A particle in a wavy disc with the harmonics 1, 2 and 3

A hard wall follows (1.5ρ cos t, ρ sin t), with ρ = 1 + 0.15 cos t − 0.1 cos 2t + 0.1 cos 3t. Bound the lowest eigenvalue λ of the continuum −∇² inside.

Bounds, including those on the sums u and v, are rounded outwards (lower ones down, upper ones up). Percentages come from the printed bounds.

The area is 1.531875π, so Faber–Krahn gives λ ≥ 3.775. In polar coordinates, these two sums solve −∇²ψ = k²ψ exactly, for k = 1.96 and 2.07:

u = J₀(1.96r) + 0.16 J₁(1.96r) cos θ + 0.33 J₂(1.96r) cos 2θ + 0.55 J₃(1.96r) cos 3θ
v = J₀(2.07r) + 0.37 J₁(2.07r) cos θ + 0.2 J₂(2.07r) cos 2θ + 0.63 J₃(2.07r) cos 3θ

Along the part of the wall that symmetry doesn't repeat, with each term rounded to four decimals and left out if that gives zero:

t | r, θ | u on the wall | v on the wall
0° | 1.725, 0.0° | −0.3608 + 0.0299 + 0.1556 + 0.2039 = 0.0286 | −0.3888 + 0.0399 + 0.0898 + 0.2491 = −0.0100
15° | 1.662, 10.1° | −0.3344 + 0.0375 + 0.1488 + 0.1671 = 0.0190 | −0.3711 + 0.0592 + 0.0874 + 0.2059 = −0.0186
30° | 1.503, 21.1° | −0.2413 + 0.0536 + 0.1187 + 0.0744 = 0.0054 | −0.2955 + 0.1024 + 0.0721 + 0.0934 = −0.0276
45° | 1.320, 33.7° | −0.0906 + 0.0632 + 0.0581 − 0.0246 = 0.0061 | −0.1564 + 0.1329 + 0.0363 − 0.0315 = −0.0187
60° | 1.174, 49.1° | 0.0547 + 0.0565 − 0.0195 − 0.0835 = 0.0082 | −0.0134 + 0.1244 − 0.0125 − 0.1081 = −0.0096
75° | 1.098, 68.1° | 0.1372 + 0.0336 − 0.0918 − 0.0772 = 0.0018 | 0.0703 + 0.0751 − 0.0590 − 0.1005 = −0.0141
90° | 1.100, 90.0° | 0.1350 − 0.1275 = 0.0075 | 0.0680 − 0.0819 = −0.0139
105° | 1.164, 111.9° | 0.0652 − 0.0324 − 0.0978 + 0.0886 = 0.0236 | −0.0028 − 0.0715 − 0.0625 + 0.1148 = −0.0220
120° | 1.232, 130.9° | −0.0047 − 0.0542 − 0.0204 + 0.0929 = 0.0136 | −0.0726 − 0.1174 − 0.0129 + 0.1197 = −0.0832
135° | 1.230, 146.3° | −0.0028 − 0.0690 + 0.0549 + 0.0211 = 0.0042 | −0.0707 − 0.1495 + 0.0348 + 0.0272 = −0.1582
150° | 1.142, 158.9° | 0.0897 − 0.0822 + 0.0985 − 0.0419 = 0.0641 | 0.0219 − 0.1823 + 0.0630 − 0.0544 = −0.1518
165° | 1.027, 169.9° | 0.2164 − 0.0907 + 0.1101 − 0.0622 = 0.1736 | 0.1519 − 0.2060 + 0.0713 − 0.0813 = −0.0641
180° | 0.975, 180.0° | 0.2754 − 0.0929 + 0.1097 − 0.0633 = 0.2289 | 0.2134 − 0.2129 + 0.0714 − 0.0831 = −0.0112

A fine grid with a bound on the second derivative proves u ≥ 0.0010 and v ≤ −0.0094 on the whole wall. As v(0) = 1, a nodal domain of v lies inside, so λ ≤ 2.07² = 4.2849. If u were negative somewhere inside, that nodal domain would have the level 1.96², and so by Faber–Krahn an area of at least 1.505π. For r ≤ 0.2, |Jₘ(x)| ≤ (x/2)ᵐ/m! gives u ≥ J₀(0.392) − 0.039 > 0. The remaining area 1.491875π is too small. So u is positive, and by Barta λ ≥ 1.96² = 3.8416. Linear programs for the coefficients, which must leave a margin for the gaps in the grid, give:

highest order | lower | upper | gap/upper | time
0 | 1.94 | 6.09 | 68% | 0.2 s
1 | 2.65 | 5.10 | 48% | 0.3 s
2 | 3.25 | 4.98 | 35% | 0.4 s
4 | 3.86 | 4.21 | 8.3% | 0.6 s
7 | 3.96 | 4.12 | 3.9% | 0.6 s
11 | 3.998 | 4.083 | 2.1% | 1.1 s
17 | 4.013 | 4.069 | 1.4% | 1.2 s

The best lower bound, 4.013, beats Faber–Krahn by 6.3%.